8 to 53 fermions held together by a Gaussian well in two dimensions

N identical fermions move in the two-dimensional continuum at zero total momentum, with H = Σpᵢ²/2m + Σv(rᵢⱼ) over all pairs and v(r) = −8 exp(−r²). Units are ħ = m = 1. They have four spin states. Bound the bottom E of the spectrum when these hold 3 + 3 + 1 + 1, 7 + 5 + 3 + 2 or 15 + 15 + 15 + 8 particles.

Bounds are rounded outwards (lower ones down, upper ones up), with each boson energy in the summary rounded up. Gaps come from the printed numbers.

Pairs. At zero total momentum H is the sum over pairs of ap² + v with a = 2/N (Hall–Post), so an even pair is above that operator's lowest even level, and an odd pair above its lowest odd one (0 if there is none). Even pairs outnumber odd ones by at most Σ(column − row) over the Young diagram whose columns are the spin populations.
Stars. H is also half the sum, over each choice of a central particle, of the others moving independently around it in ap² + v with a = 1/(N − 1) (Lévy-Leblond). They must fill its levels by Pauli's rule. Let Fₙ be the sum of the lowest n states; labels such as 1p count the levels within a partial wave. A spin state with n particles then contributes [(N − n)Fₙ + nFₙ₋₁]/2.
Upper bounds come from determinants of oscillator orbitals, the lowest being exp(−r²/2s), filled in the order x, y, xx, xy, …. With Q quanta, their internal kinetic energy is (Q + (N − 1))/2s, and their potential energy is a sum of Talmi integrals Iₖ, the means of v in the densities r²ᵏ exp(−r²/2s). As v is concave in r², any tangent α + λr² lies above it, and that solvable problem bounds E from the same side (envelope theory).

N = 3 + 3 + 1 + 1. At a = 1/4 the even and odd levels are at least −5.428 and −3.141. The diagram gives 2, so at least 13 of the 28 pairs are odd, and E ≥ 15 × (−5.428) + 13 × (−3.141) ≥ −122.3. At a = 1/7 the lowest states are at or above −6.008 (1s) and −4.172 (1p ×2), so E ≥ 5 F₃ + 3 F₂ + 7 F₁ = 5 × (−14.352) + 3 × (−10.180) + 7 × (−6.008) ≥ −144.4. The determinant has Q = 4 and ⟨H⟩ = 5.5/s + 14I₀ + 12I₁ + 2I₂. At s = 0.119, I₀, I₁, … ≈ −6.462, −5.220, −4.216, so ⟨H⟩ ≈ 46.2 − 161.5 and E ≤ −115.3. The tangent at r = 0.573 has α ≈ −7.653 and λ ≈ 5.761, so E ≤ 28α + 11√(16λ) ≤ −108.6.

N = 7 + 5 + 3 + 2. At a = 2/17 the even and odd levels are at least −6.180 and −4.487. The diagram gives −18, so at least 77 of the 136 pairs are odd, and E ≥ 59 × (−6.180) + 77 × (−4.487) ≥ −710.2. At a = 1/16 the lowest states are at or above −6.649 (1s), −5.365 (1p ×2), −4.215 (2s), −4.151 (1d ×2) and −3.143 (2p ×2), so E ≥ 5 F₇ + 3.5 F₆ + 6 F₅ + 2.5 F₄ + 7 F₃ + 9 F₂ + F₁ = 5 × (−33.039) + 3.5 × (−29.896) + 6 × (−25.745) + 2.5 × (−21.594) + 7 × (−17.379) + 9 × (−12.014) + 1 × (−6.649) ≥ −714.8. The determinant has Q = 20 and ⟨H⟩ = 18/s + (5605/128)I₀ + (7941/128)I₁ − (647/64)I₂ + (2701/64)I₃ − (1431/128)I₄ + (1185/128)I₅. At s = 0.0811, I₀, I₁, … ≈ −6.8835, −5.9228, −5.0962, −4.3850, −3.7730, −3.2464, so ⟨H⟩ ≈ 221.95 − 790.28 and E ≤ −568.3. The tangent at r = 0.566 has α ≈ −7.6675 and λ ≈ 5.8071, so E ≤ 136α + 36√(34λ) ≤ −536.9.

N = 15 + 15 + 15 + 8. At a = 2/53 the even and odd levels are at least −6.940 and −5.918. The diagram gives −274, so at least 826 of the 1378 pairs are odd, and E ≥ 552 × (−6.940) + 826 × (−5.918) ≥ −8720. At a = 1/52 the lowest states are at or above −7.235 (1s), −6.490 (1p ×2), −5.785 (2s), −5.765 (1d ×2), −5.101 (2p ×2), −5.062 (1f ×2), −4.459 (3s), −4.439 (2d ×2) and −4.380 (1g ×2), so E ≥ 57 F₁₅ + 22.5 F₁₄ + 22.5 F₈ + 4 F₇ = 57 × (−79.953) + 22.5 × (−75.573) + 22.5 × (−47.732) + 4 × (−42.631) ≥ −7503. The determinant has Q = 134 and ⟨H⟩ = 93/s + ⟨V⟩. At s = 0.0442, ⟨H⟩ ≈ 2104.1 − 8308.8 and E ≤ −6204. The tangent at r = 0.533 has α ≈ −7.732 and λ ≈ 6.022, so E ≤ 1378α + 186√(106λ) ≤ −5955.

Summary. The first bound puts every pair in the even level. The gap is between the best lower bound and the upper one, relative to the size of the lower bound.
N | no Pauli rule | parity | stars | upper bound | gap
3 + 3 + 1 + 1 | −152.0 | −122.3 | −144.4 | −115.3 | 5.7% (parity)
7 + 5 + 3 + 2 | −840.5 | −710.2 | −714.8 | −568.3 | 20% (parity)
15 + 15 + 15 + 8 | −9564 | −8720 | −7503 | −6204 | 17% (stars)
Subtracting the energy of a Gaussian state of as many bosons proves that antisymmetry costs at least −122.3 + 151.8 = 29.5 for N = 8, −710.2 + 840.1 = 129.9 for N = 17 and −7503 + 9561 = 2058 for N = 53.